Critical couplings of the finite-range well r²(1 − r)³, from Birman–Schwinger traces

In the continuum in three dimensions, H = −∇² − g v(r) (ħ = 1, mass ½), with v(r) = r²(1 − r)³ for r < 1 and v = 0 beyond. Bound states with ℓ = 0 appear at couplings g₁ < g₂ < …. Bound the first two from the sums Tₙ = Σⱼ gⱼ⁻ⁿ, then repeat for ℓ = 1 and for ℓ = 2.

Bounds are rounded outwards (lower ones down, upper ones up). Percentages come from the printed numbers.

At zero energy the radial function is f, with f″ + 2f′/r = −g v f and f(0) = 1. It joins 1/r at r = 1 when the Jost function D(g) = f(1) + f′(1) vanishes. In f = Σ(−g)ⁿfₙ, with f₀ = 1, the step from v fₙ to fₙ₊₁ turns r^p into r^(p+2)/((p + 2)(p + 3)). With D = Σ(−g)ⁿdₙ, so that dₙ₊₁ = ∫₀¹ r v fₙ dr:

v f₀ = r² − 3r³ + 3r⁴ − r⁵
f₁ = r⁴/20 − r⁵/10 + r⁶/14 − r⁷/56
d₁ = 1/4 − 3/5 + 1/2 − 1/7 = 1/140 ≈ 0.007142857
v f₁ = r⁶/20 − r⁷/4 + 73r⁸/140 − 163r⁹/280 + 103r¹⁰/280 − r¹¹/8 + r¹²/56
f₂ = r⁸/1440 − r⁹/360 + 73r¹⁰/15400 − 163r¹¹/36960 + 103r¹²/43680 − r¹³/1456 + r¹⁴/11760
d₂ = 1/160 − 1/36 + 73/1400 − 163/3080 + 103/3360 − 1/104 + 1/784 = 199/25225200 ≈ 7.888936×10⁻⁶
d₃ ≈ 3.449175×10⁻⁹, d₄ ≈ 8.052270×10⁻¹³

Decimals are shown rounded, and later steps use unrounded values. D is the determinant Π(1 − g/gⱼ) of a positive kernel, so T₁ = d₁, T₂ = d₁T₁ − 2d₂, and so on by Newton's identities:

T₂ = 1/19600 − 199/12612600 = 127/3603600 ≈ 0.000035242535
T₃ = 127/504504000 − 199/3531528000 + 47213/4562734176000 = 19157/93117024000 ≈ 2.0573037×10⁻⁷
T₄ ≈ 1.4695027×10⁻⁹ − 2.7802612×10⁻¹⁰ + 2.4636961×10⁻¹¹ − 3.2209080×10⁻¹² ≈ 1.2128926×10⁻⁹

Positivity means Tₙ^(−1/n) < g₁ < Tₙ₋₁/Tₙ. By Bonferroni's inequalities, the first zero of D cut off at order n is a lower bound for odd n and an upper one for even n. A validated node count gives 169.45552 < g₁ < 169.45553, and brackets give each printed bound's relative error, from the middle of that interval.

n | Tₙ^(−1/n) | Tₙ₋₁/Tₙ | zero at order n
1 | 140 (17%) | none | 140 (17%)
2 | 168.4 (0.62%) | 203 (20%) | 173.1 (2.2%)
3 | 169.394 (0.036%) | 171.4 (1.1%) | 169.31 (0.086%)
4 | 169.4511 (0.0026%) | 169.62 (0.097%) | 169.4590 (0.0021%)

Four traces also define a 2×2 Ritz problem, (T₁ − gT₂)(T₃ − gT₄) = (T₂ − gT₃)², or g² − 3361.034g + 541040.6 = 0. Its roots G₁ ≈ 169.52504 and G₂ ≈ 3191.5 give g₁ ≤ 169.526, 2.3 times closer than T₃/T₄, and g₂ ≤ 3192. Taking G₂⁻⁴ ≈ 9.64×10⁻¹⁵ out of T₄ gives g₁ ≥ 169.4514, barely above 169.4511. Taking G₁⁻² ≈ 0.000034796 out of T₂ gives g₂ ≥ 1496, which is 11% below the node count's g₂ ≈ 1684.3.

For ℓ = 1, the divisor is (p + 2)(p + 5) and D = f(1) + f′(1)/3:
v f₀ = r² − 3r³ + 3r⁴ − r⁵
f₁ = r⁴/28 − 3r⁵/40 + r⁶/18 − r⁷/70
d₁ = 1/12 − 1/5 + 1/6 − 1/21 = 1/420 ≈ 0.002380952
v f₁ = r⁶/28 − 51r⁷/280 + 977r⁸/2520 − 53r⁹/120 + 239r¹⁰/840 − 31r¹¹/315 + r¹²/70
f₂ = r⁸/2464 − 17r⁹/10080 + 977r¹⁰/327600 − 53r¹¹/18480 + 239r¹²/151200 − 31r¹³/65520 + r¹⁴/16660
d₂ = 1/672 − 17/2520 + 977/75600 − 53/3960 + 239/30240 − 31/12285 + 1/2940 = 127/75675600 ≈ 1.678216×10⁻⁶
d₃ ≈ 5.565945×10⁻¹⁰, d₄ ≈ 1.067158×10⁻¹³
T₂ = 1/176400 − 127/37837800 = 1/432432 ≈ 2.312502×10⁻⁶
T₃ = 1/181621440 − 127/31783752000 + 68569/41064607584000 = 41/12893126400 ≈ 3.179989×10⁻⁹
T₄ ≈ 7.571402×10⁻¹² − 3.880878×10⁻¹² + 1.325225×10⁻¹² − 4.268631×10⁻¹³ ≈ 4.588886×10⁻¹²
Then g² − 7151.822g + 4452107 = 0, so 683.26 ≤ g₁ ≤ 688.9 and, from T₂, 2207 ≤ g₂ ≤ 6463.

For ℓ = 2, the divisor is (p + 2)(p + 7) and D = f(1) + f′(1)/5:
v f₀ = r² − 3r³ + 3r⁴ − r⁵
f₁ = r⁴/36 − 3r⁵/50 + r⁶/22 − r⁷/84
d₁ = 1/20 − 3/25 + 1/10 − 1/35 = 1/700 ≈ 0.001428571
v f₁ = r⁶/36 − 43r⁷/300 + 1019r⁸/3300 − 12337r⁹/34650 + 1787r¹⁰/7700 − 25r¹¹/308 + r¹²/84
f₂ = r⁸/3744 − 43r⁹/37800 + 1019r¹⁰/495000 − 12337r¹¹/6098400 + 1787r¹²/1570800 − 25r¹³/72072 + r¹⁴/22344
d₂ = 30473/41621580000 ≈ 7.321442×10⁻⁷
d₃ ≈ 1.936268×10⁻¹⁰, d₄ ≈ 3.121661×10⁻¹⁴
T₂ = 1/490000 − 30473/20810790000 = 857/1486485000 ≈ 5.765278×10⁻⁷
T₃ ≈ 8.23611213×10⁻¹⁰ − 1.045920341×10⁻⁹ + 5.80880275×10⁻¹⁰ ≈ 3.585711×10⁻¹⁰
T₄ ≈ 5.1224450×10⁻¹³ − 4.2210154×10⁻¹³ + 2.7660965×10⁻¹³ − 1.2486643×10⁻¹³ ≈ 2.418862×10⁻¹³
Then g² − 12758.69g + 1.652997×10⁷ = 0, so 1426.0 ≤ g₁ ≤ 1464 and, from T₂, 3020 ≤ g₂ ≤ 11296.

In these two cases node counts give g₁ ≈ 683.94 and 1432.2, and g₂ ≈ 2728.4 and 4001.8, so g₂/g₁ goes from 9.94 to 3.99 and 2.79. Bargmann's 1/T₁ now falls short of g₁ by 39% and 51%, and T₂^(−1/2) by 3.9% and 8.0%. Since 1464 < 1496, the first ℓ = 2 level binds before the second ℓ = 0 level.